Replacing the long-range repulsion in a C₁₂H₁₂ hydrocarbon with one square by a short-range lower bound

The molecule is C₁₂H₁₂, with the SMILES C=CC1=C(C=C)C(C=C)=C1C=C. Its 12 carbons, numbered in that order, have one π orbital each, and the 12 bonds are 1–2–3–4–5–6, 7–8–9, 10–11–12, 3–10, 4–7 and 7–10. The Hamiltonian is H = −t Σ hᵢⱼ + U Σ nᵢ↑nᵢ↓ + Σ Vᵢⱼ(nᵢ − 1)(nⱼ − 1), where hᵢⱼ = Σσ (c†ᵢσ cⱼσ + h.c.) hops along a bond. Here t = 2.4 eV and U = 8 eV. The geometry is idealized as flat, with bonds of 1.4 Å, regular rings, radial bonds from the rings and 120° angles in the chains; 1–2–3–4, 7–4–5–6, 10–7–8–9 and 3–10–11–12 are trans. The last sum has each pair of atoms once. At r Å apart, Vᵢⱼ is the screened form U/(2√(1 + 0.6117r²)) rounded to 0.01 eV, which at the shortest distances gives 2.70 eV at 1.40 Å, 2.17 eV at 1.98 Å and 1.87 eV at 2.42 Å.

E₀ is the lowest energy of this finite Pariser–Parr–Pople model with 12 π electrons. How much of the repulsion can a short-range model keep, while staying below it as an operator?

Bounds are rounded outwards (lower ones down, upper ones up), and the uniform repulsion W is rounded down. Errors come from the printed numbers.

Up to one-body terms the repulsion is ½Σᵢⱼ Vᵢⱼnᵢnⱼ, with Vᵢᵢ = U. Its rows for inequivalent atoms are:
atom 1: 8.00, 2.70, 1.87, 1.28, 1.04, 1.05, 1.15, 0.89, 0.76, 1.53, 1.44, 1.05
atom 2: 2.70, 8.00, 2.70, 1.77, 1.42, 1.44, 1.42, 1.03, 0.89, 1.77, 1.42, 1.04
atom 3: 1.87, 2.70, 8.00, 2.70, 1.77, 1.53, 2.17, 1.42, 1.15, 2.70, 1.77, 1.28

Put xᵢ = nᵢ − 1, so that Σxᵢ = 0; all eigenvalues below are on such neutral vectors. If V − W is positive semidefinite on them, dropping ½x·(V − W)x can only lower the energy. This is Onsager's argument, and it leaves the repulsion W and a one-body potential. The simpler model's ground state, tried in the full H, also gives an upper bound. A uniform on-site W can be as large as V's least eigenvalue, 4.542 eV, whose charge pattern is (0.06, −0.20, 0.45, −0.45, 0.20, −0.06, 0.45, −0.20, 0.06, −0.45, 0.20, −0.06). With W = 4.54 eV, the dropped term's mean in H's numerical ground state is spread over V's eigenvectors as follows.

eigenvalue v | ⟨x²⟩ along it | ½(v − 4.54)⟨x²⟩
4.542 | 0.5106 | 0.001
4.861 (2 modes together) | 0.9502 | 0.153
5.026 | 0.4948 | 0.120
5.420 | 0.4348 | 0.191
5.657 (2 modes together) | 0.6765 | 0.378
7.468 | 0.1908 | 0.279
7.658 | 0.0604 | 0.094
9.522 (2 modes together) | 0.1317 | 0.328

A small semidefinite program then chooses, for each of three ranges, a W that is positive semidefinite on neutral vectors and makes that mean nearly least, and V − W ⪰ 0 is checked exactly after rounding. The table has one entry of each symmetry class where some W isn't 0.

atom or pair | V | W on-site | W up to one bond | W up to two bonds
1 | 8.00 | 5.62 | 6.14 | 6.42
2 | 8.00 | 4.65 | 5.76 | 6.18
3 | 8.00 | 4.37 | 5.29 | 5.89
1–2 | 2.70 | 0 | 0.76 | 1.13
2–3 | 2.70 | 0 | 0.49 | 0.85
3–4 | 2.70 | 0 | 0.31 | 0.77
1–3 | 1.87 | 0 | 0 | 0.35
2–4 | 1.77 | 0 | 0 | 0.15
2–10 | 1.77 | 0 | 0 | 0.13
3–7 | 2.17 | 0 | 0 | 0.32

Each interacting model's energy is certified by Barta's inequality in Lieb's cone of spin-reflection-positive states, in about 7.0 s. The best determinant found, which breaks spin symmetry with |n↑ − n↓| up to 0.64, gives −19.817 eV, which is 2.049 eV above the last row's upper bound. Errors are measured from that bound, as shares of this correlation energy.

W | largest eigenvalue of V − W | dropped term's mean in H's state | Σ⟨nᵢ↑nᵢ↓⟩ in the simpler model | E₀ ≥ | E₀ ≤ | lower bound's error
none (Hartree) | 9.52 | 9.375 | degenerate | −34.410 | – | 612%
uniform on-site | 4.98 | 1.544 | 1.92 | −23.546 | −21.710 | 82%
on-site | 4.56 | 1.058 | 1.85 | −23.025 | −21.753 | 57%
up to one bond | 2.81 | 0.446 | 1.78 | −22.334 | −21.843 | 23%
up to two bonds | 1.84 | 0.296 | 1.76 | −22.171 | −21.858 | 15%
all of V | 0.00 | 0.000 | 1.72 | −21.867 | −21.866 | –

Cutting V off in the fluctuations x, while keeping the one-body potential, isn't safe. Taking U alone or U and the bonds' Vᵢⱼ as W leaves least eigenvalues of −3.46 and −3.67 eV in V − W, and gives energies of about −17.990 and −21.673 eV, both above E₀.